Temple's bound with a proved gap for a 12-site piece of the triangular lattice in the Hubbard model

The sites, with one orbital each, lie on a triangular grid:

 1   2   3
   4       5   6
 7   8   9  10
      11  12

The 19 nearest-neighbour bonds are 1–2–3, 5–6, 7–8–9–10, 11–12, 1–4, 2–4, 3–5, 4–7, 4–8, 5–9, 5–10, 6–10, 8–11, 9–11, 9–12 and 10–12. The Hamiltonian is H = −t Σ hᵢⱼ + U Σ nᵢ↑nᵢ↓, where hᵢⱼ = Σσ (c†ᵢσ cⱼσ + h.c.) hops along a bond. Here t = 1 and U = 3, so energies are in units of t.

With four electrons and total spin 0, this finite lattice model has 1,716 multiplets, with energies E₀ ≤ E₁ ≤ …. We bound E₀ from both sides, using only products of the Hamiltonian with vectors.

Bounds are rounded outwards: lower ones (including Temple's ρ) down, and upper ones (the mean energies) up. Differences and percentages come from the printed numbers.

Temple's inequality says that a state with mean energy m and variance σ² gives E₀ ≥ m − σ²/(ρ − m), provided that m < ρ ≤ E₁. It follows from ⟨(H − E₀)(H − ρ)⟩ ≥ 0. A Ritz value for E₁ is an upper bound, so it can't serve as ρ. But the repulsion is positive, so no level Eⱼ falls as U grows, and at U = 0 all are known. The one-electron levels are −3.5364, −2.5347, −1.8719, −0.8291, −0.4400, 0.3759, 0.6117, 1.1172, 1.5021, 1.5990, 1.8000 and 2.2062. Listing their occupations from the lowest up, the free singlets begin:

level | occupations | energy
E₀ | 22 | −12.1422
E₁ | 211 | −11.4794
E₂ | 202 | −10.8166
E₃ | 121 | −10.4777
E₄ | 2101 | −10.4366
E₅ | 21001 | −10.0475

The free E₁ gives ρ = −11.480, but at U = 3 the best trial state has m = −11.253665, which is above it. So start from E₂ ≥ −10.817 and raise U in steps, with the start and the steps planned from the numerical low spectrum up to the final U. Eⱼ ≥ x means that at most j levels lie below x, so finding i of them in a window under x leaves at most j − i below the window, there and at all larger U. Residuals verify each value to 10⁻⁴ (<0.01 s in all, without the planning).

U | known | eigenvalues found below that | conclusion
2.2 | E₂ ≥ −10.817 | −10.8273 | E₁ ≥ −10.828

So ρ = −10.828 is valid at U = 3. The trial states are Lanczos vectors grown from the free ground singlet, which has Σ⟨nᵢ↑nᵢ↓⟩ = 0.0215 + 0.0285 + 0.0005 + 0.1164 + 0.0268 + 0.0064 + 0.0179 + 0.0385 + 0.0690 + 0.0531 + 0.0119 + 0.0210 = 0.4115, and so m ≈ −12.1422 + 3×0.4115. The tridiagonal matrix begins with −10.91, −1.62, −0.67, 2.85, −0.92 on its diagonal and 1.69, 2.91, 6.98, 4.85 beside it. Lehmann's bound is Temple's for the vector of the same Krylov space that makes it highest. Widths are shares of the 0.346 that m gains in all.

Lanczos steps | m ≥ E₀ | σ² | ρ − m | Temple | width | Lehmann | width
0 | −10.9077 | 2.85 | 0.0797 | −46.7 | 10345% | −46.7 | 10345%
1 | −11.205 | 0.255 | 0.377 | −11.89 | 198% | −11.83 | 181%
2 | −11.231 | 0.131 | 0.403 | −11.56 | 95% | −11.44 | 60%
3 | −11.245 | 0.0367 | 0.417 | −11.334 | 26% | −11.306 | 18%
4 | −11.250 | 0.0128 | 0.422 | −11.281 | 9.0% | −11.270 | 5.8%
6 | −11.2530 | 0.00311 | 0.4250 | −11.2604 | 2.1% | −11.2568 | 1.1%
8 | −11.25358 | 0.000465 | 0.42558 | −11.2547 | 0.32% | −11.25422 | 0.18%
10 | −11.253655 | 0.000060 | 0.425655 | −11.25380 | 0.042% | −11.253740 | 0.025%
12 | −11.253665 | 0.000010 | 0.425665 | −11.253689 | 0.0069% | −11.253679 | 0.0040%

Taking E₀ ≈ −11.253665, after two steps the upper bound is off by 0.023 and Temple's by 0.31. The inequality allows the admixed states to sit at ρ, 0.426 above E₀, while their typical excitation energy σ²/(m − E₀) is 0.131/0.023 ≈ 5.7. The numerical E₁ ≈ −10.661 in place of ρ would narrow Temple's last bracket by a factor of 1.39. Temple's last bound is −11.253689, and Lehmann's best gives −11.253679 ≤ E₀ ≤ −11.253665. This singlet is nondegenerate, with the next at least 0.425665 higher.